From D towards DQG, one inequality at a time: triplet NiCl₂, (8e, 7o)

The model geometry, chosen for the triplet, is linear, with these bond lengths in Å: each Ni–Cl 2.07. H is the Coulomb Hamiltonian of 8 electrons in the 7 natural orbitals of a ³B₃g CASSCF/cc-pVDZ solution, with 27 inner orbitals (8 ag, 2 b₂g, 2 b₃g, 7 b₁u, 4 b₂u, 4 b₃u) kept full. This finite model is defined by its integrals in double precision, and its lower bounds say nothing about the continuum.

Orbitals (D2h labels; outer means beyond the valence shells):
1 (ag): Ni 3d
2 (b₂g): Ni 3dπ
3 (b₁g): Ni 3dδ
4 (b₃g): Ni 3dπ
5 (ag): Ni 3d
6 (b₃u), 7 (b₂u): outer Ni f

The determinant Φ with occupations |2221100⟩ and unpaired spins up lies at −2426.0109 hartree. E is H's lowest triplet eigenvalue, in millihartree (mEh) from there, and −E will be called the correlation energy. Starting from the D lower bound, how much does each short violated inequality of type Q or G buy?

Energy bounds are rounded outwards (lower ones down, upper ones up). The gaps and percentages that follow come from the printed numbers.

⟨H⟩ is linear in the one- and two-electron density matrices (the moments), so its minimum under conditions that every state obeys is a lower bound, here certified in interval arithmetic. The minimizing moments are called the optimum. With annihilators a, occupations n = a†a and their total N, ⟨B†B⟩ ≥ 0 for any linear combination B of monomials aa (D), a†a† (Q) or a†a (G). With S_z = S = 1, the sum rules are ⟨X(N↑ − 5)⟩ = ⟨X(N↓ − 3)⟩ = ⟨XS₊⟩ = 0 for X = 1 or a†a.

Full CI (75 ³B₃g functions) gives a state Ψ with the leading weights |2221100⟩ 0.903, |2112200⟩ 0.096, |1211111⟩ 0.00090 and occupations 1.998, 1.904, 1.902, 1.096, 1.096, 0.002, 0.002. Another triplet lies only about 2.0 mEh higher, so an optimum may resemble a mixture of states more than Ψ. Ψ proves E ≤ −21.076 and is numerically exact, so a lower bound's gap to that is its own slack. D gives E ≥ −1012.5, a gap of 4704% of the correlation energy, and DQG gives E ≥ −22.142 (5.1%, in 0.3 s). Each step below finds a few monomials that expose a violation in the last optimum, imposes the condition on all their combinations (a small block of its matrix), and minimizes again. Progress is given as a share of the way from D to DQG. Moments are uncertified, and those of the D optimum include the occupations 2.284, 1.346, 2.107, 1.425, 0.792, 0.023, 0.023.

Step 1. The optimum violates G on orbitals 1 [Ni 3d] and 3 [Ni 3dδ]. For B = a†₁↑a₃↑, B†B = (1−n₁↑)n₃↑ = n₃↑ − n₁↑n₃↑ has the rounded mean 0.000 in Ψ, but −3.896 in that optimum. Then E ≥ −975.2, up by 37.3, and 3.8% of the way.

Step 2. The optimum violates G on orbitals 1, 5 [Ni 3d]. For B = a†₁↑a₅↑, B†B = (1−n₁↑)n₅↑ = n₅↑ − n₁↑n₅↑ has the mean 0.001 in Ψ, but −1.539 in that optimum. Then E ≥ −971.1, up by 4.1, and 4.2% of the way.

Step 3. The optimum violates G on orbitals 1 [Ni 3d] and 2 [Ni 3dπ]. For B = a†₂↑a₁↓, B†B = n₁↓(1−n₂↑) = n₁↓ − n₁↓n₂↑ has the rounded mean 0.000 in Ψ, but −1.536 in that optimum. Then E ≥ −964.1, up by 7.0, and 4.9% of the way.

Step 4. The optimum violates G on orbitals 1, 5 [Ni 3d]. For B = a†₅↑a₁↓, B†B = n₁↓(1−n₅↑) = n₁↓ − n₁↓n₅↑ has the rounded mean 0.000 in Ψ, but −1.753 in that optimum. Then E ≥ −946.3, up by 17.8, and 6.7% of the way.

Step 5. The optimum violates G on orbitals 3 [Ni 3dδ] and 4 [Ni 3dπ]. For B = a†₃↑a₄↑, B†B = (1−n₃↑)n₄↑ = n₄↑ − n₃↑n₄↑ has the mean 0.001 in Ψ, but −1.622 in that optimum. Then E ≥ −945.5, up by 0.8, and 6.8% of the way.

Step 6. The optimum violates G on orbitals 1 [Ni 3d], 2 [Ni 3dπ], 3 [Ni 3dδ] and 4 [Ni 3dπ]. Take B₁ = a†₄↑a₂↑ and B₂ = a†₃↑a₁↑.
rounded mean of | Ψ | after step 5
B₁†B₁ = n₂↑(1−n₄↑) = n₂↑ − n₂↑n₄↑ | 0.000 | 0.434
B₂†B₂ = n₁↑(1−n₃↑) = n₁↑ − n₁↑n₃↑ | 0.001 | −0.359
B₁†B₂ = a†₂↑a₄↑a†₃↑a₁↑ = −a†₂↑a†₃↑a₄↑a₁↑ | 0.000 | −2.491
The last column's −0.359 for B₂ is already impossible, and the cross term makes it worse. For B = B₁ + B₂, ⟨B†B⟩ = 0.434 − 0.359 − 2×2.491 = −4.907, against 0.001 in Ψ. Then E ≥ −913.5, up by 32.0, and 10% of the way.

Step 7. The optimum violates G on orbitals 1 [Ni 3d] and 2 [Ni 3dπ]. For B = a†₁↑a₂↑, B†B = (1−n₁↑)n₂↑ = n₂↑ − n₁↑n₂↑ has the mean 0.001 in Ψ, but −2.173 in that optimum. Then E ≥ −902.6, up by 10.9, and 11% of the way.

Step 8. The optimum violates G on orbitals 4 [Ni 3dπ] and 5 [Ni 3d]. For B = a†₄↑a₅↑, B†B = (1−n₄↑)n₅↑ = n₅↑ − n₄↑n₅↑ has the rounded mean 0.000 in Ψ, but −1.494 in that optimum. Then E ≥ −882.8, up by 19.8, and 13% of the way.

Step 9. The optimum violates G on orbitals 2 [Ni 3dπ], 3 [Ni 3dδ], 4 [Ni 3dπ] and 5 [Ni 3d]. Take B₁ = a†₅↑a₂↑ and B₂ = a†₃↓a₄↓.
rounded mean of | Ψ | after step 8
B₁†B₁ = n₂↑(1−n₅↑) = n₂↑ − n₂↑n₅↑ | 0.000 | 0.579
B₂†B₂ = (1−n₃↓)n₄↓ = n₄↓ − n₃↓n₄↓ | 0.096 | −0.161
B₁†B₂ = a†₂↑a₅↑a†₃↓a₄↓ = −a†₂↑a†₃↓a₅↑a₄↓ | 0.000 | 1.653
The last column's −0.161 for B₂ is already impossible, and the cross term makes it worse. For B = B₁ − B₂, ⟨B†B⟩ = 0.579 − 0.161 − 2×1.653 = −2.888, against 0.096 in Ψ. Then E ≥ −875.2, up by 7.6, and 14% of the way.

Step 10. The optimum violates G on orbitals 1 [Ni 3d], 3 [Ni 3dδ] and 5 [Ni 3d]. Take B₁ = a†₃↓a₁↓ and B₂ = a†₅↑a₃↑.
rounded mean of | Ψ | after step 9
B₁†B₁ = n₁↓(1−n₃↓) = n₁↓ − n₁↓n₃↓ | 0.096 | −0.368
B₂†B₂ = n₃↑(1−n₅↑) = n₃↑ − n₃↑n₅↑ | 0.000 | −0.411
B₁†B₂ = a†₁↓a₃↓a†₅↑a₃↑ = −a†₁↓a†₅↑a₃↓a₃↑ | 0.000 | 1.103
The last column's −0.411 for B₂ is already impossible, and the cross term makes it worse. For B = B₁ − B₂, ⟨B†B⟩ = −0.368 − 0.411 − 2×1.103 = −2.985, against 0.096 in Ψ. Then E ≥ −847.9, up by 27.3, and 17% of the way.

Some later steps, taken in the same way:
step | type | the block's lowest eigenvalue | E ≥ | of the way | gap over −E
15 | G | −1.2 | −771.4 | 24% | 3560%
20 | G | −1.2 | −668.9 | 35% | 3074%
30 | G | −1.0 | −532.5 | 48% | 2427%
40 | G | −0.74 | −402.3 | 62% | 1809%

At step 10, withdrawing the block of step 1, 2, 3, 4, 5, 6, 7, 8, 9 or 10 would cost under 0.1, 33.9, 55.7, 21.2, 36.8, 78.8, 49.2, 32.3, 6.7 or 27.3 mEh. After step 40, the whole matrices still have an eigenvalue of −0.78 in Q and −1.6 in G.